Conditions for an energy difference from 2-RDM bounds: one C–N π bond and two N–H σ bonds of the methaniminium ion with the three bonds at N in one plane

The methaniminium ion (CH₄N⁺, SMILES C=[NH2+]), with the three bonds at N in one plane. Bond lengths in Å: C–N 1.26; N–H5, N–H6 1.02. We keep 6 electrons in 6 localized RHF/def2-SVP orbitals, and freeze the other 10. Filled in the mean field: 1 = σ(N–H5), 2 = σ(N–H6), 3 = π(C–N). Empty: 4 = π*(C–N), 5 = σ*(N–H5), 6 = σ*(N–H6).

H = Σ h_pq E_pq + ½ Σ (pq|rs)(E_pq E_rs − δ_qr E_ps), where E_pq = a_p†a_q + b_p†b_q, and a and b annihilate up and down electrons. Our bounds are for this finite model, defined by these rounded integrals, with h_pq = h_qp, (pq|rs) = (qp|rs) = (rs|pq) and all others zero. Repulsion integrals under 8 were replaced by their mean field. All energies are in millihartree.
h11 = −3833, h22 = −3833, h33 = −3269, h44 = −2463, h55 = −2641, h66 = −2641, h12 = −166, h15 = −502, h16 = −41, h25 = −41, h26 = −502, h34 = 587, h56 = −14
(11|11) = 786, (11|22) = 496, (11|33) = 499, (11|44) = 396, (11|55) = 678, (11|66) = 447, (22|22) = 786, (22|33) = 499, (22|44) = 396, (22|55) = 447, (22|66) = 678, (33|33) = 552, (33|44) = 484, (33|55) = 442, (33|66) = 442, (44|44) = 545, (44|55) = 356, (44|66) = 356, (55|55) = 666, (55|66) = 405, (66|66) = 666
(12|12) = 24, (13|13) = 33, (14|14) = 19, (15|15) = 163, (16|16) = 20, (23|23) = 33, (24|24) = 19, (25|25) = 20, (26|26) = 163, (34|34) = 132, (35|35) = 16, (36|36) = 16, (45|45) = 10, (46|46) = 10, (56|56) = 16
(11|12) = 23, (11|15) = 64, (11|25) = 26, (11|26) = 125, (11|34) = −138, (22|12) = 23, (22|15) = 125, (22|16) = 26, (22|26) = 64, (22|34) = −138, (33|15) = 113, (33|26) = 113, (33|34) = −83, (33|56) = −19, (44|15) = 83, (44|16) = −8, (44|25) = −8, (44|26) = 83, (44|34) = 32, (44|56) = −16, (55|12) = 12, (55|25) = 21, (55|26) = 110, (55|34) = −116, (66|12) = 12, (66|15) = 110, (66|16) = 21, (66|34) = −116
(12|15) = 11, (12|16) = 18, (12|25) = 18, (12|26) = 11, (12|34) = −14, (12|56) = 15, (13|14) = −24, (13|23) = 14, (13|24) = −12, (13|35) = 19, (13|45) = −16, (14|23) = −12, (14|24) = 10, (14|35) = −14, (14|45) = 12, (15|26) = 56, (15|34) = −50, (15|56) = −9, (16|25) = 14, (16|56) = 16, (23|24) = −24, (23|36) = 19, (23|46) = −16, (24|36) = −14, (24|46) = 12, (25|56) = 16, (26|34) = −50, (26|56) = −9, (35|45) = −12, (36|46) = −12

Let Δ be the energy of the lowest triplet with 6 electrons less that of the lowest singlet with 6, which is a spin gap within these orbitals. The difference of two lower bounds only estimates Δ. A rigorous window takes each lower bound against the other state's upper bound, so its width is the sum of the two gaps. Which conditions narrow it? The variational 2-RDM (two-electron reduced density matrix) lower bound, or bootstrap, is a semidefinite program. Its unknowns are the one- and two-body moments (expectation values), and it minimizes ⟨H⟩ under conditions that the true state meets. The moments that it finds, the minimizer, need not be those of any state. They can be taken real, and averaged over spin rotations and the changes of orbitals' signs that leave H unchanged. For an open shell, averaging over rotations makes the program smaller but the bound weaker. We start with the sum rules ⟨N⟩ = 6, ⟨E_pq N⟩ = 6⟨E_pq⟩ and ⟨S²⟩ = 0 for the singlet, or ⟨N⟩ = 6, ⟨E_pq N⟩ = 6⟨E_pq⟩ and ⟨S²⟩ = 2 for the triplet, and with ⟨O†O⟩ ≥ 0 for every O that removes two electrons (the P condition), adds two (Q) or moves one (G). At each step we try further conditions, going on to larger ones, up to a limit, if none gains much. We shortlist them by their results, and from that list keep for both states the cheapest that narrows the window at least half as much as the best. Where a cost differs between the states we give the larger.

For orbital 1, say, α1 = a1†a1, β1 = b1†b1, α1′ = 1 − α1, n1 = E11, m1 = 2 − n1, q1 = n1 − 1, S1 is its spin, and z1, s1 and d1 project on zero, single and double occupation. Numbers are computed in floating point unless they are called proved. Proved bounds are rounded outwards. Unproved energies and gains can be off by 1 in their last digit, as we round them so that they add up. Working uses the printed numbers, an expectation value given without working uses the unrounded moments, and a 0 may be a small number rounded.

The upper bounds come from trial states. Their main configurations are given as the number of electrons in each orbital, with their weights rounded down.
With 6 electrons, the lowest singlet eigenvector is at −14011.202, with 222000 95.3%, 220200 2.3%, 022020 0.66%, 202002 0.66%, 221100 0.25%, 121110 0.24%.
With 6 electrons, the lowest triplet eigenvector is at −13765.273, with 221100 97.7%, 021120 0.67%, 201102 0.67%, 121110 0.20%, 211101 0.20%, 111111 0.17%.
They put Δ at 245.929.

Step 1. P, Q and G leave gaps of 4.011 and 17.060. So the difference of the two lower bounds has an error of −13.049, and the window on Δ has width 21.071.

We look at the singlet. We show a few of the moments, rounded, in units of 10⁻⁴. We mostly pick ones that differ a lot from the trial state's, or that a test below depends on.
moment | meaning | trial state | minimizer
z3 | π(C–N) empty | 241 | 270
m1m3 | holes in σ(N–H5) times holes in π(C–N) | 35 | 83
m2m3 | holes in σ(N–H6) times holes in π(C–N) | 35 | 83
n4n5 | electrons in π*(C–N) times electrons in σ*(N–H5) | 35 | 83
E51² | a pair from σ(N–H5) to σ*(N–H5) | −1656 | −1792
E62² | a pair from σ(N–H6) to σ*(N–H6) | −1656 | −1792
E31E54 | electrons from σ(N–H5) to π(C–N) and from π*(C–N) to σ*(N–H5) | 235 | 285
Against the trial state, the minimizer changes the terms of H that move no electrons by +4.94. Among the others, it saves most on moving a pair from σ(N–H5) to σ*(N–H5) (−2.22), then a pair from σ(N–H6) to σ*(N–H6) (−2.22), then a pair from π(C–N) to π*(C–N) (−1.72).
With K = n4 + n5 + n6 electrons excited, ⟨K(K − 1)⟩/⟨K⟩ would be 1 for double excitations alone. It is 1.03 in the trial state and 1.34 in the minimizer, whose excitations come in larger bunches.

To find the numbered tests, we scan thousands of simple inequalities at the minimizer, and pick a few that it breaks, favouring short ones with a large estimated gain. For contrast, we sometimes add one that it meets.

Erdahl's T2 condition is ⟨O†O + OO†⟩ ≥ 0 for any sum O of products of a creator followed by two annihilators. The three-body terms cancel.
(1) This tests the amplitude for moving two electrons from σ(N–H5) and π*(C–N) to π(C–N) and σ*(N–H5) with the T2 operators u = b3†a3a4, v = b1†a3a5 and w = b2†a3a6, writing (u,v) for ⟨u†v + vu†⟩.
(u,u) = ⟨α3β3′α4 + α3′β3α4′⟩ = ⟨½ m3 − z3 + ⅔ S3·S4⟩ = ½(593) − 270 + ⅔(−38) ≈ 1.2
(v,v) = ⟨β1′α3α5 + β1α3′α5′⟩ = ⟨½ m3 − ¼ m1m3 + ¼ m1n5 − ¼ m3n5 + ⅓ S1·S3 + ⅓ S1·S5 + ⅓ S3·S5⟩ = ½(593) − ¼(83) + ¼(372) − ¼(84) + ⅓(−10) + ⅓(−18) + ⅓(10) ≈ 342
(w,w) = ⟨β2′α3α6 + β2α3′α6′⟩ = ⟨½ m3 − ¼ m2m3 + ¼ m2n6 − ¼ m3n6 + ⅓ S2·S3 + ⅓ S2·S6 + ⅓ S3·S6⟩ = ½(593) − ¼(83) + ¼(372) − ¼(84) + ⅓(−10) + ⅓(−18) + ⅓(10) ≈ 342
(u,v) = ⟨−a5†b3†b1a4⟩ = ⟨−⅓ E31E54 − ⅙ E51E34⟩ = −⅓(285) − ⅙(−238) ≈ −55
(u,w) = ⟨−a6†b3†b2a4⟩ = ⟨−⅓ E32E64 − ⅙ E62E34⟩ = −⅓(285) − ⅙(−238) ≈ −55
(v,w) = ⟨−a6†b1†b2a5⟩ = ⟨−⅓ E12E65 − ⅙ E62E15⟩ = −⅓(−136) − ⅙(166) ≈ 17.7
For O = 8u + v + w, (O,O) = 64(1.2) + 342 + 342 + 16(−55) + 16(−55) + 2(17.7) ≈ −964, which is impossible. The trial state gives 105.

We look at the triplet. The unit is now 10⁻³.
moment | meaning | trial state | minimizer
s3 | π(C–N) singly occupied | 997 | 832
s4 | π*(C–N) singly occupied | 997 | 832
m2n6 | holes in σ(N–H6) times electrons in σ*(N–H6) | 33 | 87
S2·S4 | spin correlation of σ(N–H6) and π*(C–N) | −1 | 12
E51² | a pair from σ(N–H5) to σ*(N–H5) | −165 | −249
Against the trial state, the minimizer changes the terms of H that move no electrons by +21.80. Among the others, it saves most on moving a pair from σ(N–H5) to σ*(N–H5) (−13.67), then a pair from σ(N–H6) to σ*(N–H6) (−13.67), then a pair from π(C–N) to π*(C–N) (−6.24).

(2) The spin of π*(C–N) can couple to σ(N–H6) only while that holds one electron, and S2·S4 is −¾ in a singlet and ¼ in a triplet. So S2·S4 ≤ ¼ s2.
⟨¼ s2 − S2·S4⟩ = ¼(21) − 12 = −6.75, which is impossible. The trial state gives 2.

(3) This tests the spins and occupations of σ(N–H6), π*(C–N) and σ*(N–H6) with the T2 operators u = a4†a2a6, v = b4†a2b6 and w = b4†b2a6.
(u,u) = ⟨α2α4′α6 + α2′α4α6′⟩ = ⟨¼ m2 + ¼ n6 + ¼ m2q4 − ¼ m2n6 − ¼ q4n6 − ⅓ S2·S4 + ⅓ S2·S6 − ⅓ S4·S6⟩ = ¼(54) + ¼(54) + ¼(1) − ¼(87) − ¼(1) − ⅓(12) + ⅓(3) − ⅓(12) = −1.75, which is already impossible
(v,v) = ⟨α2β4′β6 + α2′β4β6′⟩ = ⟨¼ m2 + ¼ n6 + ¼ m2q4 − ¼ m2n6 − ¼ q4n6 + ⅓ S2·S4 − ⅓ S2·S6 − ⅓ S4·S6⟩ = ¼(54) + ¼(54) + ¼(1) − ¼(87) − ¼(1) + ⅓(12) − ⅓(3) − ⅓(12) = 4.25
(w,w) = ⟨β2β4′α6 + β2′β4α6′⟩ = ⟨¼ m2 + ¼ n6 + ¼ m2q4 − ¼ m2n6 − ¼ q4n6 − ⅓ S2·S4 − ⅓ S2·S6 + ⅓ S4·S6⟩ = ¼(54) + ¼(54) + ¼(1) − ¼(87) − ¼(1) − ⅓(12) − ⅓(3) + ⅓(12) = 4.25
(u,v) = ⟨a4†b6†b4a6⟩ = ⟨−⅔ S4·S6⟩ = −⅔(12) = −8
(u,w) = ⟨a2†b4†b2a4⟩ = ⟨−⅔ S2·S4⟩ = −⅔(12) = −8
(v,w) = ⟨−a2†b6†b2a6⟩ = ⟨⅔ S2·S6⟩ = ⅔(3) = 2
For O = 2u + v + w, (O,O) = 4(−1.75) + 4.25 + 4.25 + 4(−8) + 4(−8) + 2(2) = −58.5, which is impossible. The trial state gives 9.3.

Three sets in braces give the orbitals for each of O's three factors. Doublet or quartet limits O to that spin. We can ask that a few orbitals have a positive reduced density matrix, with only the electron numbers and spins that the other orbitals can complete. Its higher moments are new unknowns, shared with any other condition on those orbitals.
A condition's cost is its number of Lagrange multipliers: one for an equation or inequality, and r(r + 1)/2 for each spin block with r rows, which makes 2034 for P, Q and G. Its gain is the rise in the bound when we add it and solve again.
To search for good orbitals for a type of condition, we estimate the gains of many choices for one state, solve with up to three of the most promising, and list the best for that state. Other candidates may just take the orbitals of a numbered test. In all we solve with 13 conditions, and list 9.
condition | cost | singlet's gain | triplet's gain | error | width
(3) alone | 1 | 0.000 | 2.055 | −10.994 | 19.016
(1) with any coefficients | 6 | 0.378 | 0.000 | −13.427 | 20.693
(3) with any coefficients | 6 | 0.015 | 2.070 | −10.994 | 18.986
T2 on {3,4}†{2}{6} | 13 | 0.044 | 3.996 | −9.097 | 17.031
density matrix of {2,4} | 15 | 0.008 | 1.339 | −11.718 | 19.724
density matrix of {2,4,5} | 105 | 0.059 | 3.878 | −9.230 | 17.134
doublet T2 on {1,2,5,6}†{3,4}{3,4} | 136 | 0.877 | 1.446 | −12.480 | 18.748
T2 on {1,2,3}†{3}{4,5,6} | 216 | 0.404 | 0.000 | −13.453 | 20.667
doublet T2 on {3,4,6}†{1,2}{5,6} | 300 | 0.236 | 9.938 | −3.347 | 10.897
We keep doublet T2 on {3,4,6}†{1,2}{5,6}, and the gaps become 3.775 and 7.122.

Step 2. The triplet has the larger gap. The unit is now 10⁻⁴.
moment | meaning | trial state | minimizer
s3 | π(C–N) singly occupied | 9972 | 9351
s4 | π*(C–N) singly occupied | 9972 | 9351
z2 | σ(N–H6) empty | 70 | 102
S2·S5 | spin correlation of σ(N–H6) and σ*(N–H5) | 4 | 66
E51² | a pair from σ(N–H5) to σ*(N–H5) | −1650 | −1984

T1 is like T2, but for products of three annihilators. The negative eigenvalues of the whole T1 matrix, over spin orbitals, add up to −883 in those units, with most weight on products of the orbitals 125 (10%), 135 (10%), 126 (9%) and 256 (8%). Those of T2 add up to −2644, led by 2†25 (3%), 5†26 (3%), 3†26 (3%) and 3†15 (3%).

(4) The spin of σ*(N–H5) can couple to σ(N–H6) only while that holds one electron. So S2·S5 ≤ ¼ s2.
⟨¼ s2 − S2·S5⟩ = ¼(137) − 66 ≈ −32, which is impossible. The trial state gives 9.5.

(5) This tests the spins and occupations of σ(N–H6), σ*(N–H5) and σ*(N–H6) with the T2 operators u = a5†a2a6 and v = b5†b2a6.
(u,u) = ⟨α2α5′α6 + α2′α5α6′⟩ = ⟨½ n6 + ¼ m2n5 − ¼ m2n6 − ¼ n5n6 − ⅓ S2·S5 + ⅓ S2·S6 − ⅓ S5·S6⟩ = ½(317) + ¼(274) − ¼(523) − ¼(262) − ⅓(66) + ⅓(12) − ⅓(36) = 0.75
(v,v) = ⟨β2β5′α6 + β2′β5α6′⟩ = ⟨½ n6 + ¼ m2n5 − ¼ m2n6 − ¼ n5n6 − ⅓ S2·S5 − ⅓ S2·S6 + ⅓ S5·S6⟩ = ½(317) + ¼(274) − ¼(523) − ¼(262) − ⅓(66) − ⅓(12) + ⅓(36) = 16.75
(u,v) = ⟨a2†b5†b2a5⟩ = ⟨−⅔ S2·S5⟩ = −⅔(66) = −44
For O = u + v, (O,O) = 0.75 + 16.75 + 2(−44) = −70.5, which is impossible. The trial state gives 22.7.

We solve with 10 conditions, and list 6.
condition | cost | singlet's gain | triplet's gain | error | width
(5) with any coefficients | 3 | 0.001 | 0.213 | −3.135 | 10.683
(4) for every choice of orbitals | 30 | 0.005 | 0.284 | −3.068 | 10.608
doublet T2 on {3,4}†{2,6}{2,6} | 36 | 0.504 | 1.956 | −1.895 | 8.437
density matrix of {2,5,6} | 105 | 0.211 | 0.424 | −3.134 | 10.262
T1 on {1,2}{1,2,5}{1,2,6} | 115 | 0.545 | 0.847 | −3.045 | 9.505
density matrices of {1,2,5}, {1,2,6} and {1,5,6} | 315 | 0.419 | 0.590 | −3.176 | 9.888
We keep doublet T2 on {3,4}†{2,6}{2,6}, and the gaps become 3.271 and 5.166.

Step 3. The triplet has the larger gap.
moment | meaning | trial state | minimizer
d6 | σ*(N–H6) doubly occupied | 70 | 87
s3 | π(C–N) singly occupied | 9972 | 9454
s4 | π*(C–N) singly occupied | 9972 | 9454
S1·S6 | spin correlation of σ(N–H5) and σ*(N–H6) | 4 | 37
E51² | a pair from σ(N–H5) to σ*(N–H5) | −1650 | −1982

(6) The spin of σ(N–H5) can couple to σ*(N–H6) only while that holds one electron. So S1·S6 ≤ ¼ s6.
⟨¼ s6 − S1·S6⟩ = ¼(111) − 37 = −9.25, which is impossible. The trial state gives 9.2. Mixing in 9.25/18.45 ≈ 50% of the trial state would repair it, so alone it can close at most that much of the gap.

We solve with 11 conditions, and list 6.
condition | cost | singlet's gain | triplet's gain | error | width
(6) alone | 1 | 0.000 | 0.101 | −1.794 | 8.336
density matrix of {1,6} | 15 | 0.002 | 0.109 | −1.788 | 8.326
T2 on {3,4}†{1,5}{1,5} | 39 | 0.442 | 1.558 | −0.779 | 6.437
density matrix of {1,2,5} | 105 | 0.254 | 0.447 | −1.702 | 7.736
density matrices of {1,2,5}, {1,5,6} and {2,5,6} | 315 | 0.359 | 0.766 | −1.488 | 7.312
T2 on {3,4,5}†{1,5}{1,3,5} | 345 | 0.617 | 1.561 | −0.951 | 6.259
We keep T2 on {3,4}†{1,5}{1,5}, and the gaps become 2.829 and 3.608.

Step 4. The triplet has the larger gap.
moment | meaning | trial state | minimizer
q3 | excess electrons in π(C–N) | 20 | 537
s3 | π(C–N) singly occupied | 9972 | 9440
n5n6 | electrons in σ*(N–H5) times electrons in σ*(N–H6) | 22 | 200
S2·S5 | spin correlation of σ(N–H6) and σ*(N–H5) | 4 | 52
E51² | a pair from σ(N–H5) to σ*(N–H5) | −1650 | −1812

(7) W = S2·S6 − 3 S5·S6 vanishes unless σ*(N–H6) has an unpaired electron. If only orbital 2 has one too, W ≥ −¾, and if only 5 has, W ≥ −¾. If both have, W is −½ in the quartet and ½ ± ½√13 in the doublets. So, rounding down, W ≥ −(11/8) s6.
⟨(11/8) s6 + S2·S6 − 3 S5·S6⟩ = (11/8)(113) + 5 − 3(41) ≈ 37, so it holds. The trial state gives 90.

(8) This tests the spins and occupations of σ(N–H6), σ*(N–H5) and σ*(N–H6) with the T2 operators u = a5†a2a6, v = b5†b2a6 and w = b5†a2b6.
(u,u) = ⟨α2α5′α6 + α2′α5α6′⟩ = ⟨½ n6 + ¼ m2n5 − ¼ m2n6 − ¼ n5n6 − ⅓ S2·S5 + ⅓ S2·S6 − ⅓ S5·S6⟩ = 11
(v,v) = ⟨β2β5′α6 + β2′β5α6′⟩ = ⟨½ n6 + ¼ m2n5 − ¼ m2n6 − ¼ n5n6 − ⅓ S2·S5 − ⅓ S2·S6 + ⅓ S5·S6⟩ = 35
(w,w) = ⟨α2β5′β6 + α2′β5β6′⟩ = ⟨½ n6 + ¼ m2n5 − ¼ m2n6 − ¼ n5n6 + ⅓ S2·S5 − ⅓ S2·S6 − ⅓ S5·S6⟩ = 42
(u,v) = ⟨a2†b5†b2a5⟩ = ⟨−⅔ S2·S5⟩ = −34
(u,w) = ⟨a5†b6†b5a6⟩ = ⟨−⅔ S5·S6⟩ = −27
(v,w) = ⟨−a2†b6†b2a6⟩ = ⟨⅔ S2·S6⟩ = 3
For O = 3u + 2v + w, (O,O) = 9(11) + 4(35) + 42 + 12(−34) + 6(−27) + 4(3) = −277, which is impossible. The trial state gives 193. So alone it can close at most 277/470 ≈ 59% of the gap.

(9) The spin of σ(N–H6) can couple to σ*(N–H5) only while that holds one electron. So S2·S5 ≤ ¼ s5.
⟨¼ s5 − S2·S5⟩ = ¼(146) − 52 = −15.5, which is impossible. The trial state gives 9.2.

T2′ extends T2 by letting each of its two squares add its own single annihilators, on any of the same orbitals, to O. Braces limit O to some orbitals.
We solve with 20 conditions, and list 10.
condition | cost | singlet's gain | triplet's gain | error | width
(8) alone | 1 | 0.004 | 0.089 | −0.694 | 6.344
(9) for every choice of orbitals | 30 | 0.010 | 0.206 | −0.583 | 6.221
T2 on {1,2,6}†{5}{1,2} | 99 | 0.095 | 0.277 | −0.597 | 6.065
T1 on {1,5}{5,6}{1,2,5} | 101 | 0.292 | 0.558 | −0.513 | 5.587
density matrix of {2,5,6} | 105 | 0.113 | 0.378 | −0.514 | 5.946
doublet T2 on {1,2,5,6}†{5}{1,2,6} | 300 | 0.271 | 0.391 | −0.659 | 5.775
doublet T2 on {2,5,6}†{1,2}{5,6} | 300 | 0.139 | 0.627 | −0.291 | 5.671
T2′ on {1,2,5} | 606 | 0.153 | 0.365 | −0.567 | 5.919
T2 on {1,2,5,6}†{1,2}{5,6} | 664 | 0.346 | 0.791 | −0.334 | 5.300
T1 on {1,2,3,5,6} | 875 | 0.979 | 1.212 | −0.546 | 4.246
We keep T2 on {1,2,5,6}†{1,2}{5,6}, and the gaps become 2.483 and 2.817.

Step 5. The triplet has the larger gap.
moment | meaning | trial state | minimizer
q3 | excess electrons in π(C–N) | 20 | 319
s3 | π(C–N) singly occupied | 9972 | 9670
s4 | π*(C–N) singly occupied | 9972 | 9711
E21 | an electron from σ(N–H5) to σ(N–H6) | 25 | 93
E51² | a pair from σ(N–H5) to σ*(N–H5) | −1650 | −1751

We solve with 24 conditions, and list 11.
condition | cost | singlet's gain | triplet's gain | error | width
T1 on {1,5}{3,4}{1,2,5} | 157 | 0.062 | 0.507 | +0.111 | 4.731
T2 on {3,4}†{1,5}{1,2,5} | 157 | 0.087 | 0.275 | −0.146 | 4.938
density matrices of {1,3,4}, {2,3,4} and {3,4,6} | 315 | 0.109 | 0.100 | −0.343 | 5.091
T2′ on {1,3,5} | 606 | 0.072 | 0.011 | −0.395 | 5.217
doublet T2 on {1,2,5}†{3,4}{1,2,5} | 666 | 0.120 | 0.291 | −0.163 | 4.889
T1 on {1,2,3,4,5} | 875 | 0.638 | 0.542 | −0.430 | 4.120
T2 on {1,2,5,6}†{3,4}{2,5,6} | 1476 | 0.187 | 0.521 | 0.000 | 4.592
T2 on {1,2,5,6}†{3,4}{1,2,5,6} | 2608 | 0.359 | 0.941 | +0.248 | 4.000
all of T1 | 2695 | 1.687 | 1.573 | −0.448 | 2.040
T2′ on {1,2,5,6} | 2928 | 0.489 | 0.570 | −0.253 | 4.241
doublet T2 on {1,2,5,6}†{1,3,5,6}{1,4,5,6} | 4278 | 0.362 | 0.546 | −0.150 | 4.392
We keep all of T1, and the gaps become 0.796 and 1.244. The window is narrower, but the two errors cancel less well than before.

For comparison, P, Q and G would leave 0.796 and 1.245 with all of T1 at a cost of 2695, or 0.096 and 0.997 with all of T2′ at a cost of 30201.

For the member of the multiplet with Sz = S, which S₊ annihilates, instead of the average over rotations, P, Q and G alone would cost 5772 and leave an energy gap of 1.064 for the triplet.

For the conditions that we kept, the Lagrange multipliers write H as a constant plus terms with nonnegative expectation values (a sum-of-squares certificate, too long to print). Rounding them and the trial states, checking in exact arithmetic and rounding the result outwards proves −14011.998 ≤ E(singlet) ≤ −14011.201 and −13766.518 ≤ E(triplet) ≤ −13765.273.
So 244.683 ≤ Δ ≤ 246.725.